A biaxial molecular magnet of spin 4 in a field along its easy axis: bounds from sums of squares

A giant spin has the anisotropy D S_z² + E′(S_x² − S_y²), with D = 1 and E′ = −0.1, so that x is its easy axis and z its hard one. The Zeeman field is (4, 0, 0). On the 9 states of S = 4, with [S_x, S_y] = iS_z,
H = −0.1 S_x² + 0.1 S_y² + S_z² − 4 S_x.
Bound the lowest eigenvalue E.

Bounds are rounded outwards (lower ones down, upper ones up). Gaps and percentages come from the printed numbers, unless stated otherwise.

A coherent state along the unit vector n has ⟨S_x²⟩ = 14 n_x² + 2, so ⟨H⟩ = −1.4 n_x² + 1.4 n_y² + 14 n_z² − 16 n_x + 2. At n = (1, 0, 0), E ≤ −15.400. At the unrounded minimum the curvatures of ⟨H⟩/S are 5.400 and 11.70, so harmonic fluctuations would lower its −15.4000 by (√11.70 − √5.400)²/4, to −15.7007 (uncertified). With m the projection on the unrounded best n, the states m = 3 and 2 lie 8.55 and 15.8 above m = 4, and |⟨4|H|2⟩| ≈ 2.38. Mixing m ≥ 2 gives E ≤ −15.7510 and m ≥ 0 gives E ≤ −15.7661.

Berezin–Lieb. H is an integral over coherent-state projectors, which resolve the identity, of a function found by S_x → 5 n_x and S_x² → 5·5.5 n_x² − 2.5. So E is at least that function's minimum on the sphere. The function is −2.75 n_x² + 2.75 n_y² + 27.5 n_z² − 20 n_x − 2.5. Adding 12.65 (n² − 1) and completing squares, E ≥ −2.5 − 12.65 − 10²/9.9 ≥ −25.252.

Real squares. Adding 0.55 times the Casimir S_x² + S_y² + S_z² = 20 gives H + 11 = 0.45 S_x² + 0.65 S_y² + 1.55 S_z² − 4 S_x. Completing each square, E ≥ −11 − 2²/0.45 ≥ −19.889. Equality would need the sharp values S_x ≈ 4.44, S_y = 0 and S_z = 0, against ΔS_y ΔS_z ≥ |⟨S_x⟩|/2 ≈ 2.22.

Complex squares are positive too, and bring in the commutators:
A = 0.387 S_x − 1.533, A†A = 0.149769 S_x² − 1.186542 S_x + 2.350089,
B = 1.487 S_z − 0.934 iS_y, B†B = 0.872356 S_y² + 2.211169 S_z² − 1.388858 S_x.
With 0.487 times the Casimir,
H + 9.74 = 0.387 S_x² + 0.587 S_y² + 1.487 S_z² − 4 S_x = A†A/0.387 + B†B/1.487 + r S_y² − 1.533²/0.387,
where r = 0.587 − 0.934²/1.487 ≈ 0.00034 > 0. So E ≥ −9.74 − 1.533²/0.387 ≥ −15.813.

Diagonalization gives E ≤ −15.766496, which is about 0.366 below the best coherent state's −15.4000. Gaps are shares of that 0.366. The ground state's unrounded moments give ⟨A†A/0.387⟩ ≈ 0.039, ⟨B†B/1.487⟩ ≈ 0.0062 and ⟨r S_y²⟩ ≈ 0.0010. The harmonic estimate is too high by 18%. The best sums of squares of polynomials of degree d in the spin give these bounds, beside the (uncertified) moments of their dual solutions. Each row has its own certificate, which isn't printed, so d = 1 can beat the rounded squares above.
d | operators | E ≥ | gap | ⟨S_x²⟩ | ⟨S_y²⟩ | ⟨S_z²⟩ | ⟨S_x⟩ | time
1 | 4 | −15.811460 | 12% | 15.61 | 3.14 | 1.24 | 3.95 | 20 ms
2 | 9 | −15.766508 | 0.0033% | 15.71 | 2.98 | 1.31 | 3.95 | 50 ms
exact | – | −15.766497 | – | 15.71 | 2.98 | 1.31 | 3.95 | –

For other spins, with the linear terms multiplied by S/4, the energy, that scale and each method's gap are below. The row S = 4 uses the figures above, and the others unrounded ones.
S | E ≤ | scale | Berezin–Lieb | real squares | d = 1 | d = 2
2 | −3.483 | 0.183 | 2767% | 1101% | 24% | 0.16%
4 | −15.766 | 0.366 | 2592% | 1126% | 12% | 0.0033%
8 | −66.733 | 0.733 | 2498% | 1139% | 6.1% | ≤0.01%
16 | −274.266 | 1.47 | 2453% | 1147% | 3.1% | ≤0.01%